Bounds on the spin states of a ligand-bridged chain of ions of spin 1, 1/2 and 1, with a hole

The cluster has seven orbitals and eight electrons, with model parameters in eV:
- ions A and C: orbitals d₁ and d₂ at ε = −2.8; U = 4, J = 0.6
- ligands L and M: orbital p at ε = −4; U = 4
- ion B: orbital d₁ at ε = 0; U = 4
Each atom has Σ εᵢnᵢ + U Σ nᵢ↑nᵢ↓, plus Kanamori's (U − 5J/2)nᵢnⱼ − 2J Sᵢ·Sⱼ + J(c†ᵢ↑c†ᵢ↓cⱼ↓cⱼ↑ + h.c.) for each pair of its orbitals. The hopping −t Σσ (c†ᵢσ cⱼσ + h.c.) has t = 0.6 for A(d₁)–L(p), B(d₁)–L(p), B(d₁)–M(p) and C(d₁)–M(p).

E(S) is this finite model's lowest energy with total spin S, measured from −14.8 eV, the rounded minimum without hopping. Which spin is lowest, and how much of the Hilbert space does a proof need?

Bounds are rounded outwards (lower ones down, upper ones up, after a tiny safety margin that can shift even round values). Differences and percentages come from the printed numbers.

Write n(s) for an atom with n electrons and spin s. The atomic multiplets used below are
- A and C: 1(1/2) at −2.8; 2(1) at −3.4; 2(0) at −2.2; 3(1/2) at 0.6
- L and M: 0(0) at 0; 1(1/2) at −4; 2(0) at −4
- B: 0(0) at 0; 1(1/2) at 0; 2(0) at 4

Sort the states of spin S into classes by the multiplet on each atom, merging classes that differ by a symmetry of the bond pattern. If a state's parts have lengths xₖ, then ⟨H⟩ ≥ Σ fₖxₖ² − 2Σ τₖₗxₖxₗ, where fₖ is class k's atomic energy and τₖₗ, for l < k, is the norm of the hopping between two classes. So this comparison matrix's lowest eigenvalue bounds E(S) from below. H also conserves the parity of the electron count in each of {A(d₁), L(p), B(d₁), M(p), C(d₁)}, A(d₂) and C(d₂), so each parity sector can have its own matrix, and E(S) is at least the least of their bounds. Numerically a lowest state lies in (even, odd, odd) for S = 0 and 3. There the matrix has 42 classes for S = 0 and three classes for S = 3, of which the table lists the main ones.

class | A L B M C | f | τ to earlier rows, S = 0 | τ to earlier rows, S = 3 | x² at the bound, S = 0 | true weight
1 | 2(1) 2(0) 0(0) 2(0) 2(1) | 0 | – | no such state | 0.342 | 0.388
2 | 2(1) 2(0) 1(1/2) 1(1/2) 2(1) | 0 | 1.20 to 1 | – | 0.519 | 0.514
3 | 2(1) 2(0) 1(1/2) 2(0) 1(1/2) | 0.6 | 0.735 to 2 | no such state | 0.079 | 0.046
4 | 2(1) 1(1/2) 1(1/2) 2(0) 2(0) | 1.2 | – | no such state | 0.001 | <10⁻⁵
5 | 2(1) 2(0) 1(1/2) 1(1/2) 2(0) | 1.2 | 0.424 to 3 | no such state | 0.003 | 0.002
6 | 2(1) 1(1/2) 2(0) 1(1/2) 2(1) | 4 | 0.849 to 2 | 0.849 to 2 | 0.015 | 0.014
7 | 3(1/2) 1(1/2) 0(0) 2(0) 2(1) | 4 | 0.849 to 1 | no such state | 0.013 | 0.014
8 | 3(1/2) 1(1/2) 1(1/2) 1(1/2) 2(1) | 4 | 0.600 to 2, 0.600 to 4, 0.849 to 7 | 0.600 to 2 | 0.012 | 0.011
9 | 2(1) 1(1/2) 2(0) 2(0) 1(1/2) | 4.6 | 0.600 to 3, 1.04 to 6 | no such state | 0.003 | 0.001
10 | 2(1) 2(0) 2(0) 1(1/2) 1(1/2) | 4.6 | 0.600 to 3 | no such state | 0.001 | 0.0008
11 | 3(1/2) 1(1/2) 1(1/2) 2(0) 1(1/2) | 4.6 | 0.600 to 3, 0.735 to 8 | no such state | 0.002 | 0.001
12 | 2(1) 2(0) 2(0) 0(0) 2(1) | 8 | 0.849 to 2, 0.600 to 10 | no such state | 0.004 | 0.004
13 | 3(1/2) 0(0) 1(1/2) 2(0) 2(1) | 8 | 0.735 to 2, 0.424 to 5, 0.600 to 7 | no such state | 0.004 | 0.003
14 | 3(1/2) 0(0) 2(0) 1(1/2) 2(1) | 12 | 1.04 to 6, 0.849 to 8, 0.600 to 13 | no such state | 0.0004 | 0.0002
the rest | … | … | … | … | 0.002 | 0.0006

With their entries unrounded, the whole matrices' lowest eigenvalues are at least −1.6425 and −0.2539. Next, keep all states below a cut in f. Alone they give an upper bound. Keeping their coupling to the rest, whose own block is replaced by floors from its comparison matrix, gives a lower bound. For S = 0 the cuts keep 9, 41, 186, 281 and 445 of 490 states. The last row is a verified diagonalization, and the others took 3.7 s in all.

method | E(0) | E(1) | E(2) | E(3)
classes by charge alone | ≥ −1.8070 | ≥ −1.7800 | ≥ −1.7330 | ≥ −0.2539
classes by multiplet | ≥ −1.6513 | ≥ −1.6678 | ≥ −1.6435 | ≥ −0.2539
classes by multiplet and parity | ≥ −1.6425 | ≥ −1.6531 | ≥ −1.6357 | ≥ −0.2539
cut at 1 eV | [−1.643, −1.258] | [−1.654, −1.258] | [−1.636, −1.258] | [−0.254, 0.001]
cut at 3 eV | [−1.643, −1.261] | [−1.654, −1.261] | [−1.622, −1.261] | [−0.254, 0.001]
cut at 6 eV | [−1.5525, −1.4536] | [−1.5499, −1.4528] | [−1.5165, −1.4513] | [−0.2539, −0.2538]
cut at 10 eV | [−1.5216, −1.5158] | [−1.5202, −1.5149] | [−1.5165, −1.5130] | [−0.2539, −0.2538]
cut at 16 eV | [−1.5204, −1.5203] | [−1.5191, −1.5190] | [−1.5165, −1.5164] | [−0.2539, −0.2538]
all states | [−1.52040, −1.52039] | [−1.51909, −1.51908] | [−1.51644, −1.51643] | [−0.25389, −0.25388]

For S = 0 the multiplet bound in the sector shown misses the last row's upper end by 0.12211 eV, or 8.0% of |E(0)|, which measures the gain from hopping. Making the true state's couplings between classes all negative changes nothing, so the slack comes from its parts not attaining the norms and floors. The ground state is a singlet, and the triplet is 1.30 to 1.32 meV higher. Given its upper bound, the rows down to the cut at 10 eV already exclude the other spins shown. Comparing the bounds by multiplet and parity with each other would wrongly favour S = 1.

With every hopping scaled, the bound by multiplet and parity and a numerical eigenvector give these brackets.

factor | E(0) | E(1) | E(2) | E(3) | width/|E(0)|
0.25 | [−0.339, −0.324] | [−0.339, −0.324] | [−0.338, −0.324] | [−0.01681, −0.01680] | 4.6%
0.5 | [−0.733, −0.689] | [−0.733, −0.689] | [−0.732, −0.689] | [−0.06640, −0.06639] | 6.4%
1.5 | [−2.690, −2.463] | [−2.731, −2.458] | [−2.661, −2.446] | [−0.53575, −0.53574] | 9.2%
2 | [−3.856, −3.502] | [−3.951, −3.488] | [−3.780, −3.454] | [−0.88445, −0.88444] | 10%